Onsager's bound for Sm¹⁰⁺

In atomic units and in the continuum, 52 electrons around a fixed charge 62 have H = Σ (pᵢ²/2 − 62/rᵢ) + Σ 1/rᵢⱼ, with 1326 pairs. Bound the lowest energy E.

Final and intermediate bounds are rounded outwards (lower ones down, upper ones up), with their coefficients rounded in the safe direction. Gaps and percentages come from the printed numbers.

1. Bare shells. The repulsion is positive and can be dropped. The levels −1922/n², with 2n² places each, fill as 2, 8, 18, 24, so E ≥ −1922·(2 + 8/4 + 18/9 + 24/16) = −14415.

2. Screened shells. Let v = δ/(e^(δr) − 1). Lowering the centrifugal 1/r² to v² + δv makes −62v solvable (Eckart), with levels −(62/n − nδ/2)²/2 for all ℓ < n. Once n²δ ≥ 124 a level counts as 0, which is higher. Their filled sum is at least
S = −(62 − δ/2)² − 4(31 − δ)² − 9(62/3 − 3δ/2)² − 12(31/2 − 2δ)² = −14415 + 1612δ − 145δ²/2.
A cloud with potential Q(1/r − v) turns p²/2 − 62/r into Q/62 of the screened operator plus 1 − Q/62 of the bare one, and each is filled separately.

3. Onsager's inequality. The kernel (1 − e^(−μr))/r < 1/r is positive definite, and completing its square about a potential u(r)/r with u(0) = 0 gives Σ 1/rᵢⱼ ≥ Σ u(rᵢ)/rᵢ − ½∫(u′² + u″²/μ²)dr − 26μ. For u = Q(1 − rv) the integral term is Q²(δ + δ³/(5μ²))(15 − π²)/36, and (15 − π²)/36 < 1/7. The best μ/δ is near (Q²/455)^(1/3). Here and below, the rows show the best Q from a scan of integers, and a few others.
Q = 26, μ = 1.1δ: E ≥ (13/31)S − (18/31)·14415 − (676/7 + 676/(35·1.1²) + 52·1.1/2)δ ≥ −14415 + 534.8δ − 30.41δ², at least −12064 for δ = 8.8.
Q = 39, μ = 1.5δ: E ≥ (39/62)S − (23/62)·14415 − (1521/7 + 1521/(35·1.5²) + 52·1.5/2)δ ≥ −14415 + 738.4δ − 45.61δ², at least −11427 for δ = 8.1.
Q = 52, μ = 1.8δ: E ≥ (26/31)S − (5/31)·14415 − (2704/7 + 2704/(35·1.8²) + 52·1.8/2)δ ≥ −14415 + 895.0δ − 60.81δ², at least −11122 for δ = 7.4.
Q = 60, μ = 2δ: E ≥ (30/31)S − (1/31)·14415 − (3600/7 + 3600/(35·2²) + 52·2/2)δ ≥ −14415 + 968δ − 70.17δ², at least −11077 for δ = 6.9.

4. A trial state. For this bound, take the filling 1s² 2p⁶ 2s² 3d¹⁰ 3s² 3p⁶ 4f¹⁴ 4s² 4p⁶ 4d², which needn't be the atom's own. Average over determinants and drop exchange. By Newton's theorem each pair repels by at most ⟨1/r⟩ of its later member, so each subshell sees a point charge Z* and can be hydrogenic. Within a nodeless one there is a further factor 1 − C(4n, 2n)/16ⁿ, at most 5/8 for 1s, 0.73 for 2p, 0.78 for 3d and 0.81 for 4f. Some combination of hydrogenic 3d and 4d is orthogonal to the 3d already chosen, and serves as 4d with energy at most −Z*²/32; likewise for 2s, 3s, 3p, 4s and 4p.
1s²: Z* = 62 − 5/16 = 61.6875, energy −2·61.6875²/2 ≤ −3805
2p⁶: Z* = 62 − 2 − 2.5·0.73 = 58.175, energy −6·58.175²/8 ≤ −2538
2s²: Z* = 62 − 8 − 0.5 = 53.5, energy −2·53.5²/8 ≤ −715
3d¹⁰: Z* = 62 − 10 − 4.5·0.78 = 48.49, energy −10·48.49²/18 ≤ −1306
3s²: Z* = 62 − 20 − 0.5 = 41.5, energy −2·41.5²/18 ≤ −191
3p⁶: Z* = 62 − 22 − 2.5 = 37.5, energy −6·37.5²/18 ≤ −468
4f¹⁴: Z* = 62 − 28 − 6.5·0.81 = 28.735, energy −14·28.735²/32 ≤ −361
4s²: Z* = 62 − 42 − 0.5 = 19.5, energy −2·19.5²/32 ≤ −23
4p⁶: Z* = 62 − 44 − 2.5 = 15.5, energy −6·15.5²/32 ≤ −45
4d²: Z* = 62 − 50 − 0.5 = 11.5, energy −2·11.5²/32 ≤ −8.2
The sum is −9460.2, and rounding up, E ≤ −9460.

Result: −11077 ≤ E ≤ −9460. Relative to the trial state's total binding, 9460, the gaps are 52.4% (no repulsion) and 17.1% (Onsager). Screening with Q = 60 closes 67.4% of the first gap.

Uncertified slack: at Q = 60 and δ = 6.9 the true one-particle levels are 1s² −1720.8, 2s² −296.5, 2p⁶ −292.8, 3s² −58.3, 3p⁶ −54.9, 3d¹⁰ −47.8, 4s² −4.4, 4p⁶ −2.6, 5s² −0.55, 5p⁶ −0.38, 6s² −0.23, 4d⁶ −0.23. They sum to about −6745, against (30/31)S − (1/31)·14415 ≈ −6991, so step 2 loses 246. A numerical mean field with exchange gives −10008, which is 548 below the trial bound. That leaves 823 of the gap 1617 to Onsager's step and that estimate's own error.

Second case. Onsager's bound for Po³²⁺. 52 electrons around a fixed charge 84 have H = Σ (pᵢ²/2 − 84/rᵢ) + Σ 1/rᵢⱼ, with 1326 pairs.

1. Bare shells. The levels −3528/n², with 2n² places each, fill as 2, 8, 18, 24, so E ≥ −3528·(2 + 8/4 + 18/9 + 24/16) = −26460.

2. Screened shells. Their filled sum is at least
S = −(84 − δ/2)² − 4(42 − δ)² − 9(28 − 3δ/2)² − 12(21 − 2δ)² = −26460 + 2184δ − 145δ²/2.

3. One kernel for everything. The kernel w = 1/r − v has a positive Fourier transform (Mathieu's inequality), and w(0) = δ/2. So the w-energy of 52 unit charges and a central −Q, self-energies included, isn't negative: Σ 1/rᵢⱼ ≥ QΣ w(rᵢ) − (52 + Q²)δ/4.
Q = 26: E ≥ (13/42)S − (29/42)·26460 − (52/4 + 676/4)δ ≥ −26460 + 494δ − 22.45δ², at least −23750 for δ = 11.
Q = 35: E ≥ (5/12)S − (7/12)·26460 − (52/4 + 1225/4)δ ≥ −26460 + 590.7δ − 30.21δ², at least −23580 for δ = 9.8.
Q = 52: E ≥ (13/21)S − (8/21)·26460 − (52/4 + 2704/4)δ ≥ −26460 + 663δ − 44.89δ², at least −24020 for δ = 7.4.

4. Onsager's inequality. The kernel (1 − e^(−μr))/r < 1/r is positive definite, and completing its square about a potential u(r)/r with u(0) = 0 gives Σ 1/rᵢⱼ ≥ Σ u(rᵢ)/rᵢ − ½∫(u′² + u″²/μ²)dr − 26μ. The best μ/δ is near (Q²/455)^(1/3).
Q = 26, μ = 1.1δ: E ≥ (13/42)S − (29/42)·26460 − (676/7 + 676/(35·1.1²) + 52·1.1/2)δ ≥ −26460 + 534.8δ − 22.45δ², at least −23280 for δ = 12.
Q = 39, μ = 1.5δ: E ≥ (13/28)S − (15/28)·26460 − (1521/7 + 1521/(35·1.5²) + 52·1.5/2)δ ≥ −26460 + 738.4δ − 33.67δ², at least −22420 for δ = 11.
Q = 52, μ = 1.8δ: E ≥ (13/21)S − (8/21)·26460 − (2704/7 + 2704/(35·1.8²) + 52·1.8/2)δ ≥ −26460 + 895.0δ − 44.89δ², at least −22000 for δ = 10.
Q = 60, μ = 2δ: E ≥ (5/7)S − (2/7)·26460 − (3600/7 + 3600/(35·2²) + 52·2/2)δ ≥ −26460 + 968δ − 51.79δ², at least −21940 for δ = 9.3.

5. A trial state.
1s²: Z* = 84 − 5/16 = 83.6875, energy −2·83.6875²/2 ≤ −7003
2p⁶: Z* = 84 − 2 − 2.5·0.73 = 80.175, energy −6·80.175²/8 ≤ −4821
2s²: Z* = 84 − 8 − 0.5 = 75.5, energy −2·75.5²/8 ≤ −1425
3d¹⁰: Z* = 84 − 10 − 4.5·0.78 = 70.49, energy −10·70.49²/18 ≤ −2760
3s²: Z* = 84 − 20 − 0.5 = 63.5, energy −2·63.5²/18 ≤ −448
3p⁶: Z* = 84 − 22 − 2.5 = 59.5, energy −6·59.5²/18 ≤ −1180
4f¹⁴: Z* = 84 − 28 − 6.5·0.81 = 50.735, energy −14·50.735²/32 ≤ −1126
4s²: Z* = 84 − 42 − 0.5 = 41.5, energy −2·41.5²/32 ≤ −107
4p⁶: Z* = 84 − 44 − 2.5 = 37.5, energy −6·37.5²/32 ≤ −263
4d²: Z* = 84 − 50 − 0.5 = 33.5, energy −2·33.5²/32 ≤ −70
The sum is −19203, and rounding up, E ≤ −19200.

Result: −21940 ≤ E ≤ −19200. Relative to the trial state's total binding, 19200, the gaps are 37.8% (no repulsion), 22.8% (Onsager, one kernel) and 14.3% (Onsager). Screening with Q = 60 closes 62.3% of the first gap.

Uncertified slack: at Q = 60 and δ = 9.3 the true one-particle levels are 1s² −3257, 2s² −634, 2p⁶ −629, 3s² −181, 3p⁶ −177, 3d¹⁰ −167, 4s² −58, 4p⁶ −55, 4d¹⁰ −48, 4f⁶ −37. They sum to about −15798, against (5/7)S − (2/7)·26460 ≈ −16431, so step 2 loses 633. A numerical mean field with exchange gives −20156, which is 956 below the trial bound. That leaves 1151 of the gap 2740 to Onsager's step and that estimate's own error.